A lower bound from an effective Hamiltonian: 6 electrons in 5 orbitals of the molecule C[SeH2]C with its Se–C3 bond stretched to 3.55 Å

The molecule C₂H₈Se (SMILES C[SeH2]C, with its heavy atoms numbered from the left), with its Se–C3 bond stretched from 1.94 to 3.55 Å. Bond lengths in Å: Se–H7 1.73; C3–H10 1.09. We keep 6 electrons in 5 localized RHF/def2-SVP orbitals, and freeze the other 48. Filled in the mean field: 1 = σ(C3–H10), 2 = σ(Se–C3), 3 = sp(Se). Empty: 4 = σ*(C3–Se–H7), 5 = σ*(C3–H10).
H = Σ h_pq E_pq + ½ Σ (pq|rs) (E_pq E_rs − δ_qr E_ps), where E_pq = a†_p↑ a_q↑ + a†_p↓ a_q↓. It is defined by these rounded integrals, in millihartree, with h_pq = h_qp and (pq|rs) = (qp|rs) = (rs|pq). Any others are small, and are set to zero.
h11 = −2055, h22 = −1956, h33 = −1995, h44 = −1572, h55 = −1162, h12 = −12, h13 = 3, h14 = −23, h15 = −63, h23 = −222, h24 = 71, h25 = −8, h34 = 31, h35 = 2, h45 = −52
(11|11) = 701, (11|22) = 207, (11|33) = 127, (11|44) = 320, (11|55) = 633, (22|22) = 420, (22|33) = 324, (22|44) = 294, (22|55) = 203, (33|33) = 543, (33|44) = 229, (33|55) = 126, (44|44) = 335, (44|55) = 315, (55|55) = 627
(12|12) = 5, (14|14) = 21, (15|15) = 150, (23|23) = 22, (24|24) = 70, (25|25) = 4, (34|34) = 10, (45|45) = 16
(11|12) = −7, (11|13) = −1, (11|14) = −5, (11|15) = 7, (11|23) = 5, (11|24) = 79, (11|25) = 14, (11|34) = −6, (11|45) = −7, (22|12) = 7, (22|14) = 10, (22|15) = 23, (22|23) = 28, (22|24) = −77, (22|25) = −5, (22|34) = −17, (22|35) = −1, (22|45) = 7, (33|12) = 3, (33|13) = 1, (33|14) = 5, (33|15) = 6, (33|23) = 13, (33|24) = −77, (33|25) = −4, (33|34) = 3, (33|35) = −1, (33|45) = 7, (44|12) = 6, (44|14) = 8, (44|15) = 64, (44|23) = 11, (44|24) = 24, (44|25) = −1, (44|34) = −9, (44|45) = −2, (55|12) = −7, (55|13) = −1, (55|14) = −5, (55|15) = −9, (55|23) = 4, (55|24) = 77, (55|25) = 12, (55|34) = −6, (55|45) = −11
(12|14) = 10, (12|15) = 9, (12|24) = 1, (12|25) = 2, (12|45) = 7, (14|15) = 6, (14|24) = 2, (14|25) = 6, (14|34) = −1, (14|45) = 15, (15|24) = 24, (15|25) = −6, (15|34) = −1, (15|45) = −6, (23|24) = −12, (23|34) = −13, (23|35) = −1, (23|45) = 1, (24|25) = 3, (24|34) = 5, (24|45) = −5, (25|45) = 7

The aim is a lower bound on the lowest singlet level from a small matrix. The search is for the few configurations that have to be treated exactly. The exact low levels and their states were computed first, by diagonalization. No proof relies on them, but they were used to pose the problem, and help to choose where to start, which bounds to try or keep and when to stop. A ket such as |2u2d0⟩ is the normalized, spin-adapted configuration with those occupations n1, n2, …, where u and d are single electrons that raise and lower the running spin by ½ (Condon–Shortley phases, creators in orbital order). Numbers are shown rounded, so 0.00 need not be exactly zero, and bounds are rounded outwards. Any number whose inputs aren't all shown comes from unrounded values, and a list of the lowest or largest may stop within a tie.

Setting up
E₁ ≤ E₂ ≤ … are the levels of H on the 50 singlet configurations of 6 electrons.
Measure energies from ⟨22200|H|22200⟩ = 2h11 + 2h22 + 2h33 + (11|11) + (22|22) + (33|33) + 4(11|22) + 4(11|33) + 4(22|33) − 2(12|12) − 2(23|23) = −2·2055 − 2·1956 − 2·1995 + 701 + 420 + 543 + 4·207 + 4·127 + 4·324 − 2·5 − 2·22 = −7770. The mean field of |22200⟩, F_pq = h_pq + Σ_r n_r [(pq|rr) − ½(pr|rq)], has F11 = −691, F22 = −501, F33 = −572, F44 = 13, F55 = 608, F23 = −171 and F45 = −47, with the rest at most 6 in size.
The lowest diagonal energies:
  |22200⟩ at 0
  ⟨2u2d0|H|2u2d0⟩ = F44 − F22 − (22|44) + 2(24|24) = 13 + 501 − 294 + 2·70 = 360 (σ(Se–C3) → σ*(C3–Se–H7))
  ⟨22ud0|H|22ud0⟩ = F44 − F33 − (33|44) + 2(34|34) = 13 + 572 − 229 + 2·10 = 376 (sp(Se) → σ*(C3–Se–H7))
  ⟨u22d0|H|u22d0⟩ = F44 − F11 − (11|44) + 2(14|14) = 13 + 691 − 320 + 2·21 = 426 (σ(C3–H10) → σ*(C3–Se–H7))
  |ud220⟩ at 628, |u2d20⟩ at 684

Round 1
Gershgorin's theorem, with positive weights w, comes from a square (w_g c_f ± w_f c_g)² in the amplitudes of each two coupled configurations. Outside a chosen model space, it puts H above the diagonal matrix G_f = H_ff − R_f/w_f, with R_f = Σ |H_fg| w_g over the others outside. If the model space has m configurations, then by min-max level m + 1 is at least the lowest row G_f.
Take |22200⟩ as the model space. To reach a target t, start at w = 1 and keep raising each weight to the first whole number above R_f/(H_ff − t).
Take the target t = 0.5 H_ff − 230, the best for the fold below of ten that were tried, each raised by bisection as far as limited weights allow. Seven rows fall short, the worst needing 769/410 = 1.9 for |2u2d0⟩, 728/418 = 1.7 for |22ud0⟩ and 1145/637 = 1.8 for |2ud20⟩. The weights settle at 36 for |2u2d0⟩; 34 for |22ud0⟩; 33 for |2ud20⟩; 31 for |20220⟩; 15 for |22020⟩; 12 for |uud2d⟩ and |u022d⟩; 2 to 11 for 40 more; 1 elsewhere. For example:
  |2u2d0⟩: 360 − (170·34 to |22ud0⟩ + 144·31 to |20220⟩ + 4297 to 21 others)/36 = −44
Let i and j run over a model space, and on the span of the other configurations let H be at least a diagonal matrix with entries b_f > e. Completing the square in their amplitudes folds them into the effective Hamiltonian M_ij = H_ij − Σ_f H_if H_fj/(b_f − e) (Löwdin's partitioning). As H − e has no more negative eigenvalues than M − e, and M falls as e rises, level k is at least the lesser of e and M's k-th eigenvalue.
Fold into |22200⟩, with b_f = 0.5 H_ff − 230 and e = −63. This e is a round value near the best one, which was found numerically. The largest terms:
  |20220⟩: coupling 70; H_ff = 747, b_f − e = 206.5
  |uu2dd⟩: coupling 31; H_ff = 1231.5, b_f − e = 449
  |ud2ud⟩: coupling −30; H_ff = 1028.5, b_f − e = 347
  |02202⟩: coupling 150; H_ff = 1694, b_f − e = 680
Then:
  M11 = 0 − 150²/680 − 70²/206.5 − 30²/347 − … = −63.62
So E₁ ≥ −63.7.
A configuration with the coupling v to M's eigenvector costs the bound v²/(b_f − e), against a second-order estimate of v²/(H_ff − e). Moving it into the model space should save about the difference, but moving in a low configuration may instead raise every b_f.
Candidates:
  |22ud0⟩: H_ff = 376, v = 0, cost 0, estimate 0
  |2u2d0⟩: H_ff = 360, v = 1.4, cost 0.15, estimate 0.005
  |20220⟩: H_ff = 747, v = 70, cost 24, estimate 6.0
  |02202⟩: H_ff = 1694, v = 150, cost 33, estimate 13
Moving in each one, with a new scan of the targets for each:
  |22ud0⟩, with t = 160: E₁ ≥ −42.8
  |2u2d0⟩, with t = 190: E₁ ≥ −45.0
  |20220⟩, with t = −20: E₁ ≥ −38.8
  |02202⟩, with t = 0.4 H_ff − 160: E₁ ≥ −46.7

Round 2
Take |22200⟩ and |20220⟩ as the model space.
Take the target t = −20. Three rows fall short, needing 625/380 = 1.6 for |2u2d0⟩, 711/396 = 1.8 for |22ud0⟩ and 887/834 = 1.1 for |2ud20⟩. The weights settle at 3 for |2u2d0⟩ and |22ud0⟩; 2 for |2ud20⟩; 1 elsewhere. For example:
  |22ud0⟩: 376 − (170·3 to |2u2d0⟩ + 115·2 to |2ud20⟩ + 426 to 20 others)/3 = −13
Fold into |22200⟩ and |20220⟩, with b_f = G_f and e = −38.8. The largest terms:
  |2u2d0⟩: couplings 1.4, 144; H_ff = 360, b_f − e = 71
  |2ud20⟩: couplings −7.1, −257; H_ff = 814, b_f − e = 274
  |u022d⟩: couplings 0, 98; H_ff = 1715, b_f − e = 711
  |02202⟩: couplings 150, 0; H_ff = 1694, b_f − e = 1452
  |00222⟩: couplings 0, 150; H_ff = 2445, b_f − e = 1770
Then:
  M11 = 0 − 150²/1452 − 30²/227 − 31²/487 − … = −23.0
  M22 = 747 − 144²/71 − 257²/274 − 98²/711 − … = 156.5
  M12 = 70 − 7.1·257/274 − 1.4·144/71 − 31·42/487 + … = 55.3
M's lower triangle:
  |22200⟩: −23.0
  |20220⟩: 55.3, 156.5
Its eigenvalues are −38.7 and 172.2. So E₁ ≥ −38.8.
The eigenvector for E₁ is (0.96, −0.27). Candidates:
  |22ud0⟩: H_ff = 376, v = −4.63, cost 0.82, estimate 0.052
  |2u2d0⟩: H_ff = 360, v = −38, cost 20, estimate 3.6
  |2ud20⟩: H_ff = 814, v = 63, cost 15, estimate 4.7
  |ud2ud⟩: H_ff = 1028.5, v = −26.1, cost 3.0, estimate 0.64
Moving in each pair, with a new scan of the targets for each:
  |22ud0⟩ and |2u2d0⟩, with t = 280: E₁ ≥ −29.8
  |22ud0⟩ and |2ud20⟩, with t = 190: E₁ ≥ −29.3
  |22ud0⟩ and |ud2ud⟩, with t = 280: E₁ ≥ −28.5
  |2u2d0⟩ and |2ud20⟩, with t = 280: E₁ ≥ −29.5
  |2u2d0⟩ and |ud2ud⟩, with t = 150: E₁ ≥ −27.3
  |2ud20⟩ and |ud2ud⟩, with t = 130: E₁ ≥ −27.9

Round 3
Take |22200⟩, |20220⟩, |2u2d0⟩ and |ud2ud⟩ as the model space.
Take the target t = 150. Two rows fall short, needing 541/226 = 2.4 for |22ud0⟩ and 866/664 = 1.3 for |2ud20⟩. The weights settle at 3 for |22ud0⟩; 2 for |2ud20⟩; 1 elsewhere. For example:
  |22ud0⟩: 376 − (115·2 to |2ud20⟩ + 150 to |02ud2⟩ + 276 to 19 others)/3 = 157
Fold into |22200⟩, |20220⟩, |2u2d0⟩ and |ud2ud⟩, with b_f = G_f and e = −27.3. The largest terms:
  |22ud0⟩: couplings 0, 17, 170, 0; H_ff = 376, b_f − e = 185
  |2ud20⟩: couplings −7.1, −257, −20, −0.71; H_ff = 814, b_f − e = 293
  |u2dud⟩: couplings 1, 0, 0, 163.5; H_ff = 1124.5, b_f − e = 481
  |ud220⟩: couplings −2.8, −4.2, 2, −63; H_ff = 628, b_f − e = 229
  |uu2dd⟩: couplings 31, 42, 34, −169; H_ff = 1231.5, b_f − e = 747
  |u022d⟩: couplings 0, 98, 42, −75; H_ff = 1715, b_f − e = 900
Then:
  M11 = 0 − 150²/1450 − 31²/747 − 10²/206 − … = −18.1
  M22 = 747 − 257²/293 − 150²/1788 − 98²/900 − … = 482.0
  M33 = 360 − 170²/185 − 150²/1494 − 48²/409 − … = 173.5
  M44 = 1028.5 − 163.5²/481 − 169²/747 − 63²/229 − … = 901.9
  M23 = 144.2 − 257·20/293 − 17·170/185 − 98·42/900 + … = 101.7
M's lower triangle:
  |22200⟩: −18.1
  |20220⟩: 61.2, 482.04
  |2u2d0⟩: −1.3, 101.7, 173.53
  |ud2ud⟩: −22.7, 7.0, −24.9, 901.9
Its eigenvalues are −27.2, 144.4, 518.9 and 903.3. So E₁ ≥ −27.3.

A trial state for E₁
Let ψ be the normalized lowest state in a trial space of selected configurations, with the mean μ (an upper bound), the residual r = (H − μ)ψ and the variance σ² = |r|². Select |22200⟩, |20220⟩, |2u2d0⟩ and |ud2ud⟩. Then μ = −7.8 and σ² = 24200. Here ψ = 0.99|22200⟩ − 0.10|20220⟩ + 0.04|2u2d0⟩ + 0.03|ud2ud⟩.
The largest |r| are 149 on |02202⟩, 23 on |uu2dd⟩ and 20 on |02220⟩. Add all above 100, which takes the trial space from four to five configurations. Then μ = −20.7 and σ² = 2160.

Result
So E₁ lies in [−27.3, −20.7], a window of 6.6. Diagonalization gives E₁ = −22.95 and E₂ = 138 (computed).

A second case: 6 electrons in 5 orbitals of the molecule C[SeH2]C with its Se–C3 bond stretched to 3.00 Å

The molecule C₂H₈Se (SMILES C[SeH2]C, with its heavy atoms numbered from the left), with its Se–C3 bond stretched from 1.94 to 3.00 Å. Bond lengths in Å: Se–H7 1.73; C3–H10 1.09. We keep 6 electrons in 5 localized RHF/def2-SVP orbitals, and freeze the other 48. Filled in the mean field: 1 = σ(C3–H10), 2 = σ(Se–C3), 3 = sp(Se). Empty: 4 = σ*(C3–Se–H7), 5 = σ*(C3–H10).
Now H has these integrals:
h11 = −2198, h22 = −2019, h33 = −2052, h44 = −1688, h55 = −1301, h12 = −34, h13 = 4, h14 = −38, h15 = −89, h23 = −212, h24 = 32, h25 = −14, h34 = 53, h35 = 4, h45 = −51
(11|11) = 702, (11|22) = 256, (11|33) = 148, (11|44) = 340, (11|55) = 634, (22|22) = 415, (22|33) = 316, (22|44) = 335, (22|55) = 251, (33|33) = 547, (33|44) = 254, (33|55) = 146, (44|44) = 362, (44|55) = 336, (55|55) = 628
(12|12) = 9, (14|14) = 22, (15|15) = 150, (23|23) = 23, (24|24) = 87, (25|25) = 6, (34|34) = 16, (45|45) = 18
(11|12) = −7, (11|13) = −3, (11|14) = −4, (11|15) = 6, (11|23) = 9, (11|24) = 94, (11|25) = 17, (11|34) = −12, (11|45) = −5, (22|12) = 11, (22|14) = 14, (22|15) = 35, (22|23) = 32, (22|24) = −53, (22|25) = −4, (22|34) = −24, (22|35) = −1, (22|45) = 7, (33|12) = 5, (33|13) = 1, (33|14) = 7, (33|15) = 8, (33|23) = 5, (33|24) = −86, (33|25) = −3, (33|34) = 7, (33|35) = −2, (33|45) = 8, (44|12) = 9, (44|13) = −1, (44|14) = 10, (44|15) = 70, (44|23) = 16, (44|24) = 30, (44|25) = −1, (44|34) = −15, (44|35) = −1, (44|45) = −2, (55|12) = −8, (55|13) = −2, (55|14) = −4, (55|15) = −9, (55|23) = 8, (55|24) = 92, (55|25) = 15, (55|34) = −12, (55|45) = −9
(12|14) = 13, (12|15) = 10, (12|23) = 1, (12|24) = 2, (12|25) = 4, (12|34) = −1, (12|45) = 9, (13|24) = −1, (14|15) = 6, (14|23) = 1, (14|24) = 2, (14|25) = 8, (14|34) = −1, (14|45) = 16, (15|24) = 30, (15|25) = −8, (15|34) = −2, (15|35) = −1, (15|45) = −5, (23|24) = −12, (23|34) = −18, (23|35) = −1, (23|45) = 1, (24|25) = 4, (24|34) = 4, (24|35) = 1, (24|45) = −6, (25|45) = 9, (34|35) = 1, (34|45) = −1

The aim is a lower bound on the lowest singlet level from a small matrix. The search is for the few configurations that have to be treated exactly. Again the exact levels and states were used to pose the problem, and help to choose where to start, which bounds to try or keep and when to stop.

Setting up
E₁ ≤ E₂ ≤ … are the levels of H on the 50 singlet configurations of 6 electrons.
Measure energies from ⟨22200|H|22200⟩ = 2h11 + 2h22 + 2h33 + (11|11) + (22|22) + (33|33) + 4(11|22) + 4(11|33) + 4(22|33) − 2(12|12) − 2(23|23) = −2·2198 − 2·2019 − 2·2052 + 702 + 415 + 547 + 4·256 + 4·148 + 4·316 − 2·9 − 2·23 = −8058. The mean field of |22200⟩ has F11 = −697, F22 = −492, F33 = −600, F44 = 45, F55 = 605, F12 = −20, F23 = −157 and F45 = −42, with the rest at most 2 in size.
The lowest diagonal energies:
  |22200⟩ at 0
  ⟨2u2d0|H|2u2d0⟩ = F44 − F22 − (22|44) + 2(24|24) = 45 + 492 − 335 + 2·87 = 376 (σ(Se–C3) → σ*(C3–Se–H7))
  ⟨22ud0|H|22ud0⟩ = F44 − F33 − (33|44) + 2(34|34) = 45 + 600 − 254 + 2·16 = 423 (sp(Se) → σ*(C3–Se–H7))
  ⟨u22d0|H|u22d0⟩ = F44 − F11 − (11|44) + 2(14|14) = 45 + 697 − 340 + 2·22 = 446 (σ(C3–H10) → σ*(C3–Se–H7))
  |ud220⟩ at 665

Round 1
Take |22200⟩ as the model space.
Take the target t = 50, the best for the fold below of ten that were tried, each raised by bisection as far as limited weights allow. Four rows fall short, the worst needing 764/326 = 2.3 for |2u2d0⟩, 759/373 = 2.0 for |22ud0⟩ and 1101/758 = 1.5 for |2ud20⟩. The weights settle at 8 for |2u2d0⟩ and |22ud0⟩; 5 for |20220⟩ and |2ud20⟩; 2 for 15 more; 1 elsewhere. For example:
  |22ud0⟩: 423 − (149·8 to |2u2d0⟩ + 134·5 to |2ud20⟩ + 792 to 23 others)/8 = 91
Solving numerically puts the best energy e for the fold below near −73. For comparison, first take e = 0.
Fold into |22200⟩, with b_f = G_f and e = 0. The largest terms:
  |20220⟩: coupling 87; H_ff = 685, b_f − e = 90
  |uu2dd⟩: coupling 38; H_ff = 1241.5, b_f − e = 406
  |ud2ud⟩: coupling −38; H_ff = 1030.5, b_f − e = 215
  |02202⟩: coupling 150; H_ff = 1698, b_f − e = 1262
Then:
  M11 = 0 − 87²/90 − 150²/1262 − 38²/215 − … = −114.93
So E₁ ≥ −115.0. As e falls from 0, M rises at the rate Σ H_1f²/(b_f − e)² = 1.0 at first, so the two meet below −115/2.00 = −57, rounded up.
Fold into |22200⟩, with b_f = G_f and e = −73. The largest terms:
  |20220⟩: coupling 87; H_ff = 685, b_f − e = 163
  |uu2dd⟩: coupling 38; H_ff = 1241.5, b_f − e = 479
  |ud2ud⟩: coupling −38; H_ff = 1030.5, b_f − e = 288
  |02202⟩: coupling 150; H_ff = 1698, b_f − e = 1335
Then:
  M11 = 0 − 87²/163 − 150²/1335 − 38²/288 − … = −73.43
So E₁ ≥ −73.5.
Candidates:
  |22ud0⟩: H_ff = 423, v = 0, cost 0, estimate 0
  |2u2d0⟩: H_ff = 376, v = 0, cost 0, estimate 0
  |20220⟩: H_ff = 685, v = 87, cost 46, estimate 10
  |02202⟩: H_ff = 1698, v = 150, cost 17, estimate 13
Moving in each one, with a new scan of the targets for each:
  |22ud0⟩, with t = 70: E₁ ≥ −54.6
  |2u2d0⟩, with t = 100: E₁ ≥ −55.6
  |20220⟩, with t = 110: E₁ ≥ −41.9
  |02202⟩, with t = 0.5 H_ff − 210: E₁ ≥ −60.7

Round 2
Take |22200⟩ and |20220⟩ as the model space.
Take the target t = 110. Three rows fall short, needing 647/266 = 2.4 for |2u2d0⟩, 742/313 = 2.4 for |22ud0⟩ and 873/698 = 1.3 for |2ud20⟩. The weights settle at 8 for |2u2d0⟩ and |22ud0⟩; 4 for |2ud20⟩; 2 for 16 more; 1 elsewhere. For example:
  |22ud0⟩: 423 − (149·8 to |2u2d0⟩ + 134·4 to |2ud20⟩ + 711 to 22 others)/8 = 118
Fold into |22200⟩ and |20220⟩, with b_f = G_f and e = −41.9. The largest terms:
  |2u2d0⟩: couplings 0, 117; H_ff = 376, b_f − e = 166
  |2ud20⟩: couplings −5.7, −228; H_ff = 808, b_f − e = 236
  |u022d⟩: couplings 0, 81; H_ff = 1656, b_f − e = 740
  |02202⟩: couplings 150, 0; H_ff = 1698, b_f − e = 1282
  |00222⟩: couplings 0, 150; H_ff = 2389, b_f − e = 1580
Then:
  M11 = 0 − 150²/1282 − 38²/285 − 38²/578 − … = −26.9
  M22 = 685 − 228²/236 − 117²/166 − 150²/1580 − … = 341.1
  M12 = 87 − 5.7·228/236 − 38·52/578 − 38·12/285 + … = 75.7
M's lower triangle:
  |22200⟩: −26.9
  |20220⟩: 75.7, 341.084
Its eigenvalues are −41.9 and 356.05. So E₁ ≥ −41.9.
The eigenvector for E₁ is (0.98, −0.19). Candidates:
  |22ud0⟩: H_ff = 423, v = −3.3, cost 0.068, estimate 0.023
  |2u2d0⟩: H_ff = 376, v = −22.8, cost 3.1, estimate 1.2
  |2ud20⟩: H_ff = 808, v = 39, cost 6.3, estimate 1.8
  |ud2ud⟩: H_ff = 1030.5, v = −35, cost 4.3, estimate 1.1
  |02202⟩: H_ff = 1698, v = 147, cost 17, estimate 12
Moving in each pair, with a new scan of the targets for each:
  |22ud0⟩ and |2u2d0⟩, with t = 280: E₁ ≥ −37.5
  |22ud0⟩ and |2ud20⟩, with t = 180: E₁ ≥ −37.3
  |22ud0⟩ and |ud2ud⟩, with t = 270: E₁ ≥ −34.5
  |22ud0⟩ and |02202⟩, with t = 240: E₁ ≥ −34.2
  |2u2d0⟩ and |2ud20⟩, with t = 230: E₁ ≥ −36.3
  |2u2d0⟩ and |ud2ud⟩, with t = 240: E₁ ≥ −34.2
  |2u2d0⟩ and |02202⟩, with t = 0.5 H_ff − 80: E₁ ≥ −33.3
  |2ud20⟩ and |ud2ud⟩, with t = 160: E₁ ≥ −34.2
  |2ud20⟩ and |02202⟩, with t = 0.5 H_ff − 90: E₁ ≥ −33.6
  |ud2ud⟩ and |02202⟩, with t = 0.4 H_ff − 50: E₁ ≥ −35.1

Round 3
Take |22200⟩, |20220⟩, |2u2d0⟩ and |02202⟩ as the model space.
Take the target t = 0.5 H_ff − 80. 10 rows fall short, the worst needing 593/291.5 = 2.0 for |22ud0⟩, 852/484 = 1.8 for |2ud20⟩ and 1161/832 = 1.4 for |2udud⟩. The weights settle at 30 for |22ud0⟩; 26 for |2ud20⟩; 18 for |22u0d⟩; 16 for |2udud⟩; 15 for |u2dud⟩ and |uud2d⟩; 14 for |u2udd⟩; 2 to 13 for 39 more. For example:
  |22ud0⟩: 423 − (134·26 to |2ud20⟩ + 150·8 to |02ud2⟩ + 4052 to 21 others)/30 = 132
Fold into |22200⟩, |20220⟩, |2u2d0⟩ and |02202⟩, with b_f = 0.5 H_ff − 80 and e = −33.3. The largest terms:
  |22ud0⟩: couplings 0, 17, 149, 0; H_ff = 423, b_f − e = 165
  |2ud20⟩: couplings −5.7, −228, −21, 0; H_ff = 808, b_f − e = 357
  |uu2dd⟩: couplings 38, 52, 27, 52; H_ff = 1241.5, b_f − e = 574
  |u022d⟩: couplings 0, 81, 52, 0; H_ff = 1656, b_f − e = 781
  |0u2d2⟩: couplings 0, 0, 150, 0; H_ff = 2077, b_f − e = 992
  |00222⟩: couplings 0, 150, 0, 87; H_ff = 2389, b_f − e = 1148
Then:
  M11 = 0 − 38²/469 − 38²/574 − 22²/569 − … = −7.5
  M22 = 685 − 228²/357 − 150²/1148 − 76²/615 − … = 492.2
  M33 = 376 − 149²/165 − 150²/992 − 51²/437 − … = 196.3
  M44 = 1698 − 87²/1148 − 52²/574 − 49²/615 − … = 1678.3
  M23 = 117.4 − 17·149/165 − 228·21/357 − 81·52/781 + … = 78.8
M's lower triangle:
  |22200⟩: −7.5
  |20220⟩: 78.3, 492.2
  |2u2d0⟩: −4.1, 78.8, 196.3
  |02202⟩: 145.8, −17.4, −1.6, 1678.3
Its eigenvalues are −33.2, 179.1, 522.5 and 1690.9. So E₁ ≥ −33.3.

A trial state for E₁
Select |22200⟩, |20220⟩, |2u2d0⟩ and |02202⟩. Then μ = −24.28 and σ² = 4560. Here ψ = 0.99|22200⟩ − 0.13|20220⟩ − 0.09|02202⟩ + 0.04|2u2d0⟩.
The largest |r| are 36 on |ud2ud⟩, 28 on |uu2dd⟩ and 27 on |00222⟩. Totals above each cut:
  above 30: one configuration, gain 1.2, share 29%
  above 20: four configurations, gain 2.7, share 72%
  above 10: nine configurations, gain 3.6, share 96%
  above 3: 14 configurations, gain 3.7, share 99.2%
Here the gains are second-order estimates, and the shares are parts of |r|². Add all above 10, and then any whose new residuals are above it, which takes the trial space from four to 14 configurations. Then μ = −27.9 and σ² = 393.

Result
So E₁ lies in [−33.3, −27.9], a window of 5.4. Diagonalization gives E₁ = −28.39 and E₂ = 186 (computed).